How much charge puts BH⁵⁺'s 1sσ level at −12.5?

An electron in ℝ³ has H = −½Δ − λ(5/r_A + 1/r_B) in atomic units, with A and B fixed 0.2 apart. 1sσ is the lowest level with axial angular momentum 0. We enclose the coupling λ at which its energy is −12.5.

Bounds are rounded outwards (lower ones down, upper ones up), and the denominator ⟨P·WP⟩ is rounded down. Gaps come from the printed bounds.

Put ξ = (r_A+r_B)/0.2, η = (r_B−r_A)/0.2 and ψ = e^(−0.5ξ)P(ξ,η). Times 2r_Ar_B, the equation becomes LP = λWP, with W = 1.2ξ + 0.8η ≥ 0.4 and
LP = −(ξ²−1)(P_ξξ − P_ξ) − 2ξ(P_ξ − 0.5P) − (1−η²)(P_ηη − 0.25P) + 2ηP_η.
L is symmetric for the weight e^(−ξ), under which ξ and η are independent, with ⟨ξ⟩ = 2, ⟨ξ²⟩ = 5, ⟨ξ³⟩ = 16, ⟨ξ⁴⟩ = 65, ⟨η²⟩ = 1/3, ⟨η⁴⟩ = 1/5, ⟨η⁶⟩ = 1/7 and ⟨η⁸⟩ = 1/9.

λ is the lowest eigenvalue of this problem, and Temple's bound needs a floor ρ under the second. The values of 1/λ are the eigenvalues of the attraction relative to −½Δ + 12.5. For one charge Z they are (1/5)Z times 1 (once), 1/2, 1/3, …, from hydrogen's levels at m = 0. By Weyl's inequality, the sum's second is at most A's second plus B's first. So 1/λ₂ ≤ (1)(1/2) + (1/5)(1), and ρ = 10/7 will do. Adding the two top ones already gives λ ≥ 5/6.

L acts as
L(1) = 0.25 + ξ − 0.25η²,
L(η) = 2.25η + ξη − 0.25η³,
L(η²) = −2 + 6.25η² + ξη² − 0.25η⁴,
L(ξ) = −1 − 1.75ξ + 2ξ² − 0.25ξη²,
so P = 80 + ξ + 28η + 6η² has LP = 7 + 78.25ξ + 63η + 2ξ² + 28ξη + 17.5η² + 5.75ξη² − 7η³ − 1.5η⁴ and WP = 96ξ + 64η + 1.2ξ² + 34.4ξη + 22.4η² + 7.2ξη² + 4.8η³.
Then ⟨P·LP⟩/⟨P·WP⟩ ≈ 16539.21/19053.97, the mean, is between 0.86801 and 0.86802, so λ ≤ 0.86802. The residual f = LP − 0.87WP is
7 − 5.27ξ + 7.32η + 0.956ξ² − 1.928ξη − 1.988η² − 0.514ξη² − 11.176η³ − 1.5η⁴.
Averaged over η, f² is about 40.396 − 66.193ξ + 42.414ξ² − 10.404ξ³ + 0.91394ξ⁴, and its exact coefficients give ⟨f²⟩ ≤ 13.1. The variance is at most ⟨f²/W⟩/⟨P·WP⟩, and W ≥ 0.4 puts that under 13.1/(0.4×19053.97) ≤ 0.00172. Temple's bound, mean − variance/(ρ − mean), is λ ≥ 0.86801 − 0.00172/(10/7 − 0.86802) ≥ 0.8649.

Goerisch's device recovers what W ≥ 0.4 wastes: for any polynomial w, ⟨f²/W⟩ ≤ 2⟨fw⟩ − ⟨Ww²⟩ + ⟨(f−Ww)²⟩/0.4. From 32.8 at w = 0, the best w of degrees (0,1) in ξ and η gives 20.1 (λ ≥ 0.86612), (1,2) gives 13.0 (λ ≥ 0.86679), (1,4) gives 8.90 (λ ≥ 0.86717), (2,6) gives 5.65 (λ ≥ 0.86748) and (4,8) gives 4.30 (λ ≥ 0.86760).

At w = 0, dropping any term but the 80 from 80 + ξ + 28η + 6η² leaves [0.542, 0.902] without 28η, [0.832, 0.870] without 6η² and [0.8634, 0.8682] without ξ.

Lehmann's method maximizes Temple's bound over all P of given degrees in ξ and η, still with ρ = 10/7. The small w has the same degrees as P, and the large w, which the gap refers to, one more in ξ and two more in η. Each row raises whichever degree turns out to help more.
degrees | λ ≥ (small w) | λ ≥ (large w) | λ ≤ | gap/λ | time
(0,0) | 0.559 | 0.799 | 0.903 | 12% | 1 ms
(0,1) | 0.8380 | 0.8603 | 0.8695 | 1.1% | 2 ms
(0,2) | 0.8650 | 0.8670 | 0.8681 | 0.13% | 4 ms
(1,2) | 0.86693 | 0.86755 | 0.86791 | 0.041% | 8 ms
(1,3) | 0.86743 | 0.86769 | 0.86790 | 0.024% | 20 ms
(2,3) | 0.867751 | 0.867822 | 0.867880 | 0.0067% | 30 ms
(3,3) | 0.867833 | 0.867857 | 0.867877 | 0.0023% | 40 ms
(4,3) | 0.8678577 | 0.8678682 | 0.8678764 | 0.00094% | 70 ms
(5,3) | 0.8678657 | 0.8678721 | 0.8678763 | 0.00048% | 90 ms

By scaling, charges 5 and 1 at the distance 0.2λ have the energy (−12.5)/λ². By the virial theorem, distance times energy falls as they part, so BH⁵⁺ at 0.2 has 1sσ below (−12.5)/0.867877 ≤ −14.40.